Ten spin-polarized electrons on Haldane's sphere at 2l = 20 with Coulomb repulsion

N = 10 spin-polarized electrons share the 21 orbitals of one Landau level on a sphere, a finite shell with l = 10. That is one flux quantum below the value 2l = 2 N + 1 of the anti-Pfaffian ν = 1/2 state. With n_m the number of pairs of angular momentum 2l − m (m odd), and Haldane's pseudopotentials V_m as coefficients,
H = 0.4694 n₁ + 0.3009 n₃ + 0.2434 n₅ + 0.2132 n₇ + 0.1945 n₉ + 0.1821 n₁₁ + 0.1737 n₁₃ + 0.1679 n₁₅ + 0.1643 n₁₇ + 0.1623 n₁₉.
These are the rounded values for 1/r (in units of e²/εℓ) in the n = 0 Landau level, with r the chord in magnetic lengths ℓ and radius √10. There is no neutralizing background. Bound the ground-state energy E.

Bounds are rounded outwards (lower ones down, upper ones up), and the certificate's constant down. Gaps come from the printed numbers.

The 10 numbers n_m ≥ 0 sum to 45. Spread evenly over the pair states they give 12.035, the mean energy of all 352,716 states. The occupations 100001111110000001110 of the L_z orbitals give E ≤ 11.374. An unrestricted determinant (0.3 s) gives E ≤ 11.293. The best vector in 9,686 occupation states (0.9 s) gives E ≤ 11.082. Gaps to the best upper bound are given as shares of the 0.953 gained below that mean.

Minimizing ⟨H⟩ over mean n_m, under conditions that every state obeys, bounds E from below. The rank-k density multipole has the square G_k = 10 + 2 Σ R_k(m) n_m ≥ 0, where the 6j symbol in R_k(m) = 21(−1)^m{10 10 20−m; 10 10 k} makes it a polynomial in x = (20 − m)(21 − m)/220 − 1: R₁ = x, R₂ = (660 x² + 3 x − 220)/437.
With G₁ alone, the minimum 9.911 has n₅ = 305/29 and n₇ ≈ 34.48, where R₁ ≈ 0.091, −0.173 and G₁ = 0. Dually, with rounded multipliers, every V_m ≥ 0.2329 + 0.1146 R₁, and Σ R_k n_m ≥ −5, so E ≥ 45·0.2329 − 5·0.1146 ≥ 9.907.
With G₁ and G₂ alone, the minimum 10.538 has n₃ ≈ 7.62, n₅ ≈ 26.86 and n₁₉ ≈ 10.52, where R₂ ≈ −0.270, −0.490, 0.973 and G₁ = G₂ = 0. Dually, again with rounded multipliers, every V_m ≥ 0.2571 + 0.1506 R₁ + 0.0559 R₂, so E ≥ 45·0.2571 − 5·0.2065 ≥ 10.537.
With G₁, …, G₃ alone, the minimum 10.760 has n₃ ≈ 18.67, n₅ = 698/99, n₁₁ ≈ 9.26 and n₁₃ = 511/51, where R₃ ≈ −0.449, −0.148, 0.379, 0.092 and G₁ = G₂ = G₃ = 0.
With G₁, …, G₄ alone, the minimum 10.775 has n₃ ≈ 20.03, n₅ ≈ 3.38, n₉ ≈ 4.26, n₁₁ ≈ 14.33 and n₁₉ ≈ 2.99, where R₄ ≈ −0.134, 0.342, −0.098, −0.402, 0.909 and G₁ = G₂ = G₃ = G₄ = 0.
Each row gives the bound, and the multipole that its minimum violates most, both from unrounded n_m.
conditions | E ≥ | gap | worst multipole | time
G_k, k ≤ 1 | 9.911 | 123% | G₂ = −32 | <1 ms
G_k, k ≤ 2 | 10.538 | 57% | G₃ = −25 | <1 ms
G_k, k ≤ 3 | 10.760 | 34% | G₄ = −5.1 | <1 ms
G_k, k ≤ 4 | 10.775 | 32% | G₁₀ = −5.7 | 1 ms
G_k, k ≤ 5 | 10.775 | 32% | G₁₀ = −5.7 | 1 ms
G_k, k ≤ 6 | 10.775 | 32% | G₁₀ = −5.7 | 2 ms
G_k, k ≤ 8 | 10.775 | 32% | G₁₀ = −5.7 | 2 ms
G_k, k ≤ 10 | 10.776 | 32% | G₁₁ = −4.7 | 4 ms
G_k, k ≤ 12 | 10.796 | 30% | all ≥ 0 | 5 ms
Onsager's choice, subtracting the potential's own multipole expansion, gives 9.349 (gap 182%).

A rounded certificate for the full linear program subtracts
0.106 G₁ + 0.0625 G₂ + 0.0266 G₃ + 0.006 G₄ + 0.0035 G₉ + 0.0082 G₁₀ + 0.0087 G₁₁ + 0.0038 G₁₂
from H, leaving the constant −2.25300 and pair energies ≥ 0.28991. So E ≥ 45·0.28991 − 2.25300 ≥ 10.792. The best trial state's excess of 0.290 over that sits, by unrounded values, in G₃ (26%), G₂ (22%), G₄ (14%), G₁ (10%), G₁₁ (9%) and G₁₀ (8%), with the other 11% in smaller terms. The unrounded certificate, which isn't printed, proves the stronger 10.796.

For cubic O, O†O + OO† has no three-body part, so it constrains the n_m too. Its positivity for O = a†a†a† (T1: 25 blocks up to 4×4, 60 ms) gives 10.945 (gap 14%). Adding O = a†a†a (T2: 29 blocks up to 10×10, 0.1 s) gives 11.004 (gap 8.2%). In all, 11.004 ≤ E ≤ 11.082, with the lower bound from the run with T2, whose own certificate isn't printed.

The mean n_m at each optimum, and the structure factor from all the unrounded n_m (uncertified):
m | x | spread evenly | linear program | + T1, T2 | best trial
1 | 0.73 | 8.36 | 0.34 | 2.57 | 3.20
3 | 0.39 | 7.50 | 18.72 | 13.37 | 12.24
5 | 0.09 | 6.64 | 4.36 | 6.65 | 6.65
7 | −0.17 | 5.79 | 1.02 | 3.72 | 4.67
9 | −0.40 | 4.93 | 6.50 | 4.89 | 5.25
11 | −0.59 | 4.07 | 5.17 | 5.43 | 4.92
13 | −0.75 | 3.21 | 5.65 | 4.17 | 3.57
15 | −0.86 | 2.36 | 1.92 | 2.55 | 2.34
17 | −0.95 | 1.50 | 1.34 | 1.23 | 1.49
19 | −0.99 | 0.64 | 0 | 0.44 | 0.69
G_k/10 for k = 1, …, 12, linear program: 0, 0, 0, 0, 2.27, 2.23, 1.18, 0.29, 0, 0, 0, 0.
+ T1, T2: 0.00, 0.08, 0.24, 0.47, 1.68, 1.48, 0.88, 0.56, 0.36, 0.24, 0.23, 0.35.
Best trial: 0.03, 0.10, 0.28, 0.66, 1.36, 1.40, 0.86, 0.57, 0.39, 0.30, 0.31, 0.39.

Adding ⟨H⟩ ≤ 11.082 and extremizing each quantity proves that every ground state has 2.56 ≤ ⟨n₁⟩ ≤ 3.71, 10.21 ≤ ⟨n₃⟩ ≤ 13.87, 6.47 ≤ ⟨G₆⟩ ≤ 21.39 and G₁ ≤ 0.819. As L(L + 1) = 110 G₁, its angular momentum is L ≤ 9, out of a possible 55.